Can H₆⁵⁺ as a twisted trigonal prism hold together at any size?

Nuclei 1–3 (charge 1) are at height z = 0.6a, 0.6a from the z axis, at azimuths 15°, 135° and 255°; nuclei 4–6 (charge 1) are at height z = −0.6a, 0.6a from the z axis, at azimuths −15°, 105° and 225°. They are held fixed. An electron in ℝ³, at distances r₁, …, r₆ from them, has H = −½Δ − 1/r₁ − … − 1/r₆ in atomic units. Does its ground energy E(a), plus the nuclear repulsion, ever fall below hydrogen's −0.5? If the charges are multiplied by t, below which t* does some size fall under the scaled atom's −0.5t²?

Bounds are rounded outwards (lower ones down, upper ones up), with coefficients of −1/a² rounded up and sizes after "up to" rounded down. The gap comes from the printed bounds.

The point group D₃ makes all 6 sites equivalent. The repulsion is u/a with u = 6/1.04 + 3/1.24 + 3/1.47 + 3/1.67, which with exact distances is between 12 and 12.1. So H₆⁵⁺ can be bound only where B = a(−0.5 − E) exceeds u.

Large a. For any vector field F, ‖∇ψ + Fψ‖² ≥ 0 shows that E is above the least value of W = potential + ½div F − ½F². Take F radial, of size Z(1 − r²/(0.51a)²), within 0.51a of each nucleus Z, and zero elsewhere. There the other charges Z′, at distances xa, attract by at most Φ/a + Gr/a², with Φ = Σ Z′/x and G = Σ Z′/(x(x − 0.51)). So W ≥ −Z²/2 − Φ/a − Gr/a² + (Z²r²/2 − 2Zr)/(0.51a)². Minimizing over r leaves −Z²/2 − Φ/a − (2 + 0.2601G/Z)²/(0.5202a²). Outside, W is harmonic, and it jumps up on leaving a sphere, so it is no lower. With exact distances and Φ and G rounded up, E is above this:
site 1: Φ = 2/1.04 + 1/1.24 + 1/1.47 + 1/1.67 ≈ 4.02 and G = 2/(1.04×0.529) + 1/(1.24×0.730) + 1/(1.47×0.960) + 1/(1.67×1.16) ≈ 5.97, giving −0.5 − 4.02/a − 24.3/a².

Small a. E rises with a (Lieb–Simon) from the united atom's −18, so B ≤ u up to a = 12/17.5 ≥ 0.68. Birman–Schwinger floors carry that on. They keep 2 shells of Sturmians a site, and overstate the attraction by giving all later shells the next one's strength, 1/3:
E(0.68) ≥ −6.71 covers a ≤ 12/6.21, so up to 1.9.
E(1.9) ≥ −3.77 covers a ≤ 12/3.27, so up to 3.6.
From 3.6 on, the large-a formula gives B ≤ 10.8 ≤ 12. So no size of this H₆⁵⁺ is bound. With 1 shell the steps only get to 2.1. It takes 2 steps with 2 shells (20 ms) and 2 steps with 3 shells (20 ms).

Charges times t, at size a/t, have t² times the energy and t³ times the repulsion, so t* = sup B/u. (Below it the cluster beats one atom and bare nuclei, though it may still break up in other ways.) The floors below use 14 shells, or where starred Neumann bracketing with a sphere around each nucleus. Between rows E rises, and a²E lies above its chord, being a minimum of functions linear in a. That gives a ceiling on B throughout the stretch from the row before. The last column, from Gaussians, is uncertified.
a | E ≥ | B ≤ | B ≤, throughout | B ≈
0.5 | −8.034 | 3.77 | 4.02 | 3.77
1 | −5.052 | 4.56 | 4.56 | 4.55
1.5 | −3.714 | 4.83 | 4.83 | 4.82
2 | −2.950 | 4.90 | 4.91 | 4.90
2.5 | −2.456 | 4.89 | 4.91 | 4.89
3 | −2.111 | 4.84 | 4.89 | 4.82
4 | −1.663 | 4.66 | 4.84 | 4.64
5 | −1.393 | 4.47 | 4.66 | 4.43
6 | −1.224 | 4.35 | 4.47 | 4.25
8 | −1.045 | 4.36 | 4.43 | 4.08
10 | −0.9641 | 4.65 | 4.65 | 4.03
12 | −0.9240 | 5.09 | 5.09 | 4.02
15 | −0.8741* | 5.62 | 5.62 | 4.01
20 | −0.7605* | 5.21 | 5.64 | 4.01
Beyond 20, the large-a formula gives B ≤ 5.24. At a = 2 a Sturmian trial function has E ≤ −2.947, so B reaches 4.89. The ceiling 5.64 comes from 15 ≤ a ≤ 20, where B is really about 4.01, so most of the slack there is in the floors. So 4.89/12.1 ≤ t* ≤ 5.64/12, or t* is in [0.404, 0.470], a gap of 16% of the lower end.